Gap of a valence-bond solid of spin 3

An infinite chain of sites A of spin 3 has H = Σhᵢ, with h = P(4) + 5P(5) + 10P(6) on each bond, where P(J) projects two neighbours on total spin J. Bound the bulk gap Δ.

All bounds are rounded outwards (lower ones down, upper ones up). The percentage width comes from the printed bounds, as do the percentages after “at least”, which are rounded down.

The ground state Ω has n = 3 spin-½ singlets on AA, which caps J at 3, and is unique by the AKLT argument. With x = Sᵢ·Sᵢ₊₁:
AA: J = 0, 1, 2, 3, 4, 5, 6 has x = −12, −11, −9, −6, −2, 3, 9, so h = (x + 12)(x + 11)(x + 9)(x + 6)(3x² − 91x + 796)/2494800

Upper bounds. The single mode ΣuᵢSᵢᶻΩ is orthogonal to Ω. Sᵢᶻ raises a bond's total spin J by at most 1, so the bond costs K|uᵢ − uᵢ₊₁|², with K the product of the top J's probability, the mean squared matrix element and the first penalty. Correlations are ⟨SᵢᶻSⱼᶻ⟩ = (Sᵢ+1)(Sⱼ+1)/3 times −n/(n+2) for each bond between.
bond | J: probability | squared element | K | −n/(n+2)
AA | 0: 1/7, 1: 12/35, 2: 12/35, 3: 6/35 | 3 → 4: 11/7 | 66/245 | −3/5
For uᵢ = (−1)ⁱ a cell has energy 264/245 and squared norm 20, so Δ ≤ 66/1225. Optimizing a plane wave that alters Ω's matrix-product tensors on 1, 2, 3 sites (12, 76, 460 parameters, 3 s) gives Δ ≤ 66/1225, 0.0349, 0.0338 at a phase per cell of π. On 2 sites, waves with Sᶻ = 0, 1, 2 give 0.0349, 0.0349, 0.105.

On three sites the penalized spins of the two bonds overlap by 6j symbols. The lowest sectors of h₁ + h₂ with several states in which both bonds can be penalized:
sites | total spin | bond spins | overlaps | least nonzero level
AAA | 1 | 4 × 4 | [[3/14]] | 11/14
AAA | 2 | 4,5 × 4,5 | [[1/2,1/7], [1/7,1/42]] | (588E² − 3164E + 1375)(588E² − 3892E + 4455) = 0, E = 0.4768
AAA | 3 | 4,5,6 × 4,5,6 | [[97/154,17√11/154,3√13/154], [17√11/154,3/28,√143/924], [3√13/154,√143/924,1/924]] | 0.2068
AAA | 4 | 4,5,6 × 4,5,6 | [[9/22,13√429/462,√195/66], [13√429/462,23/84,√55/132], [√195/66,√55/132,1/132]] | 0.04938
AAA | 5 | 4,5,6 × 4,5,6 | [[−23/154,2√11/11,3√10/22], [2√11/11,1/2,√110/66], [3√10/22,√110/66,1/33]] | (2772E² − 36996E + 92365)(2772E³ − 51708E² + 242485E − 100100) = 0, E = 0.4561
AAA | 6 | 4,5,6 × 4,5,6 | [[−13/22,1/√22,3√6/11], [1/√22,2/3,2√33/33], [3√6/11,2√33/33,1/11]] | (66E² − 815E + 1420)(66E² − 1297E + 5810) = 0, E = 2.099
AAA | 7 | 4,5,6 × 4,5,6 | [[3/11,−2√11/11,2√17/11], [−2√11/11,1/2,√187/22], [2√17/11,√187/22,5/22]] | (22E − 241)(22E² − 463E + 1990) = 0, E = 6.020
AAA | 8 | 5,6 × 5,6 | [[−1/2,√3/2], [√3/2,1/2]] | 25/2
Over all sectors, listed or not, the nonzero levels are at least 0.0493 on AAA. As H² ≥ Σ(hᵢ + hᵢ₊₁)² − Σhᵢ², and h² is at most its largest weight times h, H² ≥ γH holds with γ = 0.0493 + 0.0493 − 10, which is not positive.

Lower bounds. Let εₘ be the least nonzero level of m consecutive terms with open ends. Terms more than 1 apart commute, so their products are ≥ 0, and ‖h‖ ≤ 10. Squaring the block and adding its translates, as Knabe did, then gives Δ ≥ (mεₘ − 10)/(m − 1), which no length below makes positive. More flexibly, a semidefinite program makes Σᵢⱼhᵢhⱼ/(m − |i − j|) − γΣhᵢ/m + Y⊗1 − 1⊗Y ≥ 0 on the block, where Y acts on the excited states of m − 1 terms, within each total spin. Over all translates Y cancels and only distant products are missing, so H² ≥ γH and Δ ≥ γ.
m | largest matrix | εₘ ≥ | its total spin | unknowns in Y | γ | seconds
2 | 7 | 0.0493 | 4 | 3 | fails (≈ −1.8) | 0.05
3 | 33 | 0.0454 | 1 | 90 | fails (≈ −0.16) | 0.2
4 | 189 | 0.0423 | 4 | 2893 | 0.0239 | 13

What mattered at m = 4. Each version of that inequality is limited by a worst block state (uncertified), whose products at distance 0, 1, … add up to about the best γ, in units of its energy. With Y = 0 it has 18, 32, 32, 18% of its energy on successive terms, whereas Y forces equal shares.
version | % of its energy in the leading parts of h | products by distance | γ
Y = 0 | P(4): 87, P(5): 12, the rest: 1 | 1.527, −2.127, 0.272, 0.001 | none
no products beyond distance 1 | P(4): 80, P(5): 19, P(6): 1 | 1.848, −2.376 | none
full | P(4): 92, P(5): 8, the rest: <1 | 1.3468, −1.5824, 0.2571, 0.0024 | 0.0239

So 0.0239 ≤ Δ ≤ 0.0338, a width of 29% of the upper bound. The bound from the best explicit u above is too high by at least 59%. The level ε₄ exceeds Δ by at least 25%.